How much charge puts NaH¹¹⁺'s 2pπ level at −200/9?

An electron in ℝ³ has H = −½Δ − λ(11/r_A + 1/r_B) in atomic units, with A and B fixed 0.3 apart. 2pπ is the lowest level with axial angular momentum 1. We enclose the coupling λ at which its energy is −200/9.

Bounds are rounded outwards (lower ones down, upper ones up), and the denominator ⟨P·WP⟩ is rounded down. Gaps come from the printed bounds.

Put ξ = (r_A+r_B)/0.3, η = (r_B−r_A)/0.3 and ψ = (x+iy)e^(−ξ)P(ξ,η), with AB along z. Times 2r_Ar_B, the equation becomes LP = λWP, with W = 3.6ξ + 3η ≥ 0.6 and
LP = −(ξ²−1)(P_ξξ − 2P_ξ) − 4ξ(P_ξ − P) − (1−η²)(P_ηη − P) + 4ηP_η.
L is symmetric for the weight [(ξ²−1)(1−η²)]e^(−2ξ), under which ξ and η are independent, with ⟨ξ⟩ = 13/6, ⟨ξ²⟩ = 16/3, ⟨η²⟩ = 1/5, ⟨η⁴⟩ = 3/35, ⟨η⁶⟩ = 1/21, ⟨η⁸⟩ = 1/33 and ⟨η¹⁰⟩ = 3/143.

λ is the lowest eigenvalue of this problem, and Temple's bound needs a floor ρ under the second. The values of 1/λ are the eigenvalues of the attraction relative to −½Δ + 200/9. For one charge Z they are (3/20)Z times 1/2 (once), 1/3, 1/4, …, from hydrogen's levels at m = 1. By Weyl's inequality, the sum's second is at most A's second plus B's first. So 1/λ₂ ≤ (33/20)(1/3) + (3/20)(1/2), and ρ = 8/5 will do. Adding the two top ones already gives λ ≥ 10/9.

L acts as
L(1) = 1 + 4ξ − η²,
L(η) = 5η + 4ξη − η³,
L(η²) = −2 + 11η² + 4ξη² − η⁴,
L(η³) = −6η + 19η³ + 4ξη³ − η⁵,
so P = 7 + 6η + 3η² + η³ has LP = 1 + 28ξ + 24η + 24ξη + 26η² + 12ξη² + 13η³ + 4ξη³ − 3η⁴ − η⁵ and WP = 25.2ξ + 21η + 21.6ξη + 18η² + 10.8ξη² + 9η³ + 3.6ξη³ + 3η⁴.
Then ⟨P·LP⟩/⟨P·WP⟩ ≈ 662.1824/582.4057, the mean, is between 1.13697 and 1.13698, so λ ≤ 1.13698. The residual f = LP − 1.14WP is
1 − 0.728ξ + 0.06η − 0.624ξη + 5.48η² − 0.312ξη² + 2.74η³ − 0.104ξη³ − 6.42η⁴ − η⁵.
Averaged over η, f² is about 2.799 − 2.748ξ + 0.7187ξ², and its exact coefficients give ⟨f²⟩ ≤ 0.678. The variance is at most ⟨f²/W⟩/⟨P·WP⟩, and W ≥ 0.6 puts that under 0.678/(0.6×582.4057) ≤ 0.00195. Temple's bound, mean − variance/(ρ − mean), is λ ≥ 1.13697 − 0.00195/(8/5 − 1.13698) ≥ 1.1327.

Goerisch's device recovers what W ≥ 0.6 wastes: for any polynomial w, ⟨f²/W⟩ ≤ 2⟨fw⟩ − ⟨Ww²⟩ + ⟨(f−Ww)²⟩/0.6. From 1.13 at w = 0, the best w of degrees (0,1) in ξ and η gives 0.819 (λ ≥ 1.13393), (1,2) gives 0.353 (λ ≥ 1.13566), (1,4) gives 0.174 (λ ≥ 1.13632), (2,6) gives 0.0989 (λ ≥ 1.13660) and (4,8) gives 0.0780 (λ ≥ 1.13668).

At w = 0, dropping any term but the 7 from 7 + 6η + 3η² + η³ leaves only λ ≤ 1.21 without 6η, [0.80, 1.15] without 3η² and [1.107, 1.138] without η³.

Lehmann's method maximizes Temple's bound over all P of given degrees in ξ and η, still with ρ = 8/5. The small w has the same degrees as P, and the large w, which the gap refers to, one more in ξ and two more in η. Each row raises whichever degree turns out to help more.
degrees | λ ≥ (small w) | λ ≥ (large w) | λ ≤ | gap/λ | time
(0,0) | none | 1.010 | 1.214 | 18% | 1 ms
(0,1) | 1.019 | 1.123 | 1.144 | 1.8% | 2 ms
(0,2) | 1.1250 | 1.1351 | 1.1373 | 0.19% | 3 ms
(0,3) | 1.13452 | 1.13647 | 1.13697 | 0.044% | 4 ms
(1,3) | 1.13641 | 1.13675 | 1.13688 | 0.011% | 10 ms
(2,3) | 1.136617 | 1.136807 | 1.136870 | 0.0055% | 20 ms
(2,4) | 1.136812 | 1.136848 | 1.136864 | 0.0014% | 40 ms
(3,4) | 1.1368481 | 1.1368589 | 1.1368631 | 0.00037% | 60 ms
(4,4) | 1.1368555 | 1.1368612 | 1.1368631 | 0.00017% | 0.1 s

By scaling, charges 11 and 1 at the distance 0.3λ have the energy (−200/9)/λ². By the virial theorem, distance times energy falls as they part, so NaH¹¹⁺ at 0.3 has 2pπ above (−200/9)/1.136861 ≥ −19.55.